Stark shift of vinylgermane at 150 kV/cm

Treat vinylgermane (SMILES C=[CH][GeH3]) as a rigid rotor with principal axes a, b and c, ignoring nuclear spin. Its calculated dipole (B3LYP/def2-SVPD) is 0.56 D along the a axis and 0.12 D along the b axis. With no angular momentum about the field, a state is a function of the field's direction n = (x, y, z) in the frame (a, b, c). In GHz, with its rounded rotational constants, a coupling of 0.5034 per D·kV/cm and L = −i n×∇ on the unit sphere,

H = 32.7 L_x² + 3.75 L_y² + 3.51 L_z² − 42.3x − 9.1y.

Bound its lowest eigenvalue E, and how well 150 kV/cm orients the dipole. All claims are about this model, not about experiment.

Bounds, including derived ones and any figure marked "at least", are rounded outwards (lower ones down, upper ones up), and the field term's minimum is rounded down. Gaps and percentages come from the printed bounds.

The field term alone gives E ≥ −43.2678. To use the kinetic energy, take Barta's bound E ≥ min Hψ/ψ with ψ = exp(k·n). The linear part of this local energy is (7.26k_x − 42.3)x + (36.21k_y − 9.1)y, when k_z = 0, and the rest is −32.7(n×k)_x² − 3.75(n×k)_y² − 3.51(n×k)_z². Cancelling the linear part, with k ≈ (5.83, 0.251, 0), proves E ≥ −130, worse than before. The better choice k = (2.1, 0.18, 0) has

Hψ/ψ ≈ −27.054x − 2.582y − 0.114x² + 2.654xy − 15.479y² − 17.597z².

Add 17.6(x² + y² + z² − 1), which is zero, and complete the squares:

17.49(x + 0.07588y − 0.7736)² + 2.02(y − 0.131)² + 0.00302z² − 28.099.

Done in exact fractions, this gives E ≥ −28.10.

From above, k = (2.4, 0.2, 0) has |⟨n⟩| = coth 2|k| − 1/(2|k|) = 0.7925173, with |k| = 2.408319, and energy (0.7925173/2.408319)(3.63·2.4² + 18.105·0.2² − 42.3·2.4 − 9.1·0.2). Hence E ≤ −26.887.

For a convergent ladder, keep the spherical harmonics up to J, and within the rest replace the field term by its minimum, about −43.2678. That lowers H and leaves only shell J + 1 coupled; higher shells lie above 3.51(J + 2)(J + 3) − 43.2678. At J = 0 the coupled levels solve E = −42.3²/[3(−36.01 − E)] − 9.1²/[3(−7.06 − E)], the rest of shell 1 lies at −6.82, and the bound is the least of all these.

J | lower | Ritz (upper) | gap/|E| | time
0 | −49 | 0 | 182% | 9 ms
1 | −38 | −21 | 63% | 9 ms
2 | −28.4 | −26.1 | 8.5% | 6 ms
3 | −27.00 | −26.88 | 0.45% | 5 ms
4 | −26.9445 | −26.9413 | 0.012% | 8 ms
5 | −26.943510 | −26.943456 | 0.00020% | 8 ms
6 | −26.943498 | −26.943496 | 7.4×10⁻⁶% | 9 ms

So the exponentials miss E by 4.3% from below and 0.21% from above, and the ladder passes them at J = 3 and J = 4. Second-order perturbation theory, −(42.3²/7.26 + 9.1²/36.21)/3 = −82.9, is too low by at least 55. Harmonic libration about the field, with quanta 17.43 and 20.86, gives half their sum less 43.2678, or −24.12, too high by at least 2.8. Taken alone, the dipole along a gives [−26.648, −26.647] and the dipole along b gives [−0.75430, −0.75429]; their sum is too low by at least 0.45.

E is concave in the field, and its slope against the relative field is −√(42.3² + 9.1²)⟨cos⟩, for the angle between dipole and field. At 148.5 and 151.5 kV/cm it is at least −26.60446 and −27.283, against at most −26.94349 midway. So (−26.60446 + 26.94349)/0.01 ≤ √(42.3² + 9.1²)⟨cos⟩ ≤ (−26.94349 + 27.283)/0.01, and for vinylgermane ⟨cos⟩ lies in [0.7835, 0.7847]. The last Ritz state has ⟨n⟩ = (0.788, 0.065, 0), uncertified, for a dipole along (0.978, 0.21, 0). The next eigenvalue of this H, 7.26 above E without a field, lies in [3.217482, 3.217534] by the last row's matrices, which is 30.1609 to 30.1611 above it.

Gaps and ratios use the printed bounds unless stated. Intermediate decimals and uncertified values are each rounded from full precision. The comparisons with E use the table's best bounds, which are tighter than the worked exponentials'.